Temple and Lehmann bounds for a sum of two powers in the g wave

In the continuum in three dimensions, H = −∇² + V(r) (ħ = 1, mass ½), with V(r) = r² − 1/r^(3/2). Bound the lowest level E with ℓ = 4, using N-term polynomials in r times r⁵ e^(−2.5r) or in r² times r⁵ e^(−0.5r²) as reduced radial functions. Errors are relative to the kinetic energy.

Bounds are rounded outwards (lower ones down, upper ones up), and Temple's parameter ρ is rounded down. Errors and the gap come from the printed numbers.

Temple's bound, E ≥ ⟨H⟩ − σ²/(ρ − ⟨H⟩) with σ² = ⟨H²⟩ − ⟨H⟩², follows from (H − E)(H − ρ) ≥ 0. It needs a ρ above ⟨H⟩ and no higher than the rest of this sector's spectrum. Interval arithmetic shows V + 20/r² ≥ 1391.14924 + 0.01393119/sinh²(0.027r) − 1391.327118 sech²(0.027r). That Pöschl–Teller potential, a constant plus α²s(s − 1)/sinh²(αr) − α²b(b + 1) sech²(αr) with α = 0.027, s = 4.9 and b = 1381, adds −α²(b − s − 2n)² to that constant for n nodes. It therefore has its second level at 1391.14924 − (0.027·1374.1)² ≈ 14.687, so take ρ = 14.6. For reference, node counting gives 10.68009400 < E < 10.68009401, with a kinetic energy near 5.62. The tables give the N-term Ritz upper bound, that state's variance and Temple bound, and Lehmann's lower bound. Brackets give errors from the middle of the node count's interval.

For u = r⁵ e^(−2.5r), Hu/u = −1/r^(3/2) + 25/r − 6.25 + r². ⟨1/r^(3/2)⟩ = 12155√5 √π/131072 ≈ 0.367540, ⟨1/r⟩ = 1/2 = 0.5 and ⟨r²⟩ = 5.28, so ⟨H⟩ ≈ 11.1625. The square is 1/r³ − 50/r^(5/2) + 625/r² + 12.5/r^(3/2) − 312.5/r + 39.0625 − 2√r + 50r − 12.5r² + r⁴, so ⟨H²⟩ ≈ 0.174 − 10.810 + 173.611 + 4.594 − 156.250 + 39.063 − 2.933 + 110.000 − 66.000 + 38.438 ≈ 129.887 and σ² ≈ 5.286. Temple subtracts 5.286/3.438 ≈ 1.538.
With u normalized and ru added, the matrices of 1, H and H² are S ≈ [[1, 2.2], [2.2, 5.28]], H ≈ [[11.1625, 24.2797], [24.2797, 59.9719]] and G ≈ [[129.887, 275.317], [275.317, 708.054]]. From the unrounded entries, Ritz's equation is λ² − 27.4526λ + 181.663 ≈ 0. Lehmann's bound, the best Temple bound in the span, is the root below ρ of det(G − ρH − λ(H − ρS)), here λ² − 37.6641λ + 275.086 ≈ 0.
N | Ritz | its σ² | its Temple bound | Lehmann
1 | 11.17 (8.7%) | 5.29 | 9.62 (19%) | 9.62 (19%)
2 | 11.13 (8.0%) | 4.52 | 9.82 (15%) | 9.91 (14%)
3 | 10.743 (1.1%) | 1.04 | 10.47 (3.7%) | 10.55 (2.3%)
4 | 10.729 (0.87%) | 1.04 | 10.46 (3.9%) | 10.56 (2.1%)
6 | 10.6834 (0.059%) | 0.120 | 10.652 (0.50%) | 10.665 (0.27%)
8 | 10.68094 (0.015%) | 0.03225 | 10.6727 (0.13%) | 10.6763 (0.068%)
At N = 8 (70 ms), the Ritz state's innermost 1% of probability carries 8% of σ², and its outermost 1% carries 79%.

For u = r⁵ e^(−0.5r²), Hu/u = 11 − 1/r^(3/2). ⟨1/r^(3/2)⟩ ≈ 0.316877, so ⟨H⟩ ≈ 10.683123. The square is 1/r³ − 22/r^(3/2) + 121, so ⟨H²⟩ ≈ 0.11463 − 6.97129 + 121.00000 ≈ 114.14334 and σ² ≈ 0.01422. Temple subtracts 0.01422/3.917 ≈ 0.003630.
Adding r²u gives S ≈ [[1, 5.5], [5.5, 35.75]], H ≈ [[10.6831, 58.9948], [58.9948, 406.595]] and G ≈ [[114.143, 633.796], [633.796, 4706.63]]. From the unrounded entries, Ritz's equation is λ² − 25.3770492λ + 156.966753 ≈ 0. Lehmann's is λ² − 25.6431113λ + 159.803859 ≈ 0.
N | Ritz | its σ² | its Temple bound | Lehmann
1 | 10.68313 (0.054%) | 0.01422 | 10.67949 (0.011%) | 10.67949 (0.011%)
2 | 10.68057 (0.0085%) | 0.00448 | 10.67942 (0.012%) | 10.67949 (0.011%)
3 | 10.680222 (0.0023%) | 0.00183 | 10.67975 (0.0061%) | 10.67976 (0.0059%)
4 | 10.680141 (0.00084%) | 0.000889 | 10.67991 (0.0033%) | 10.67991 (0.0033%)
6 | 10.6801039 (0.00018%) | 0.000285 | 10.680031 (0.0011%) | 10.680031 (0.0011%)
8 | 10.6800971 (0.000055%) | 0.000118 | 10.680066 (0.00050%) | 10.680066 (0.00050%)
At N = 8 (50 ms), the Ritz state's innermost 1% of probability carries 64% of σ², and its outermost 1% carries 11%. The node count's ρ = 14.69 would take Lehmann's bound to 10.680070 (0.00043%).

With ρ = 14.6, the tables give at best 10.680066 ≤ E ≤ 10.6800971, a gap of 0.00055%.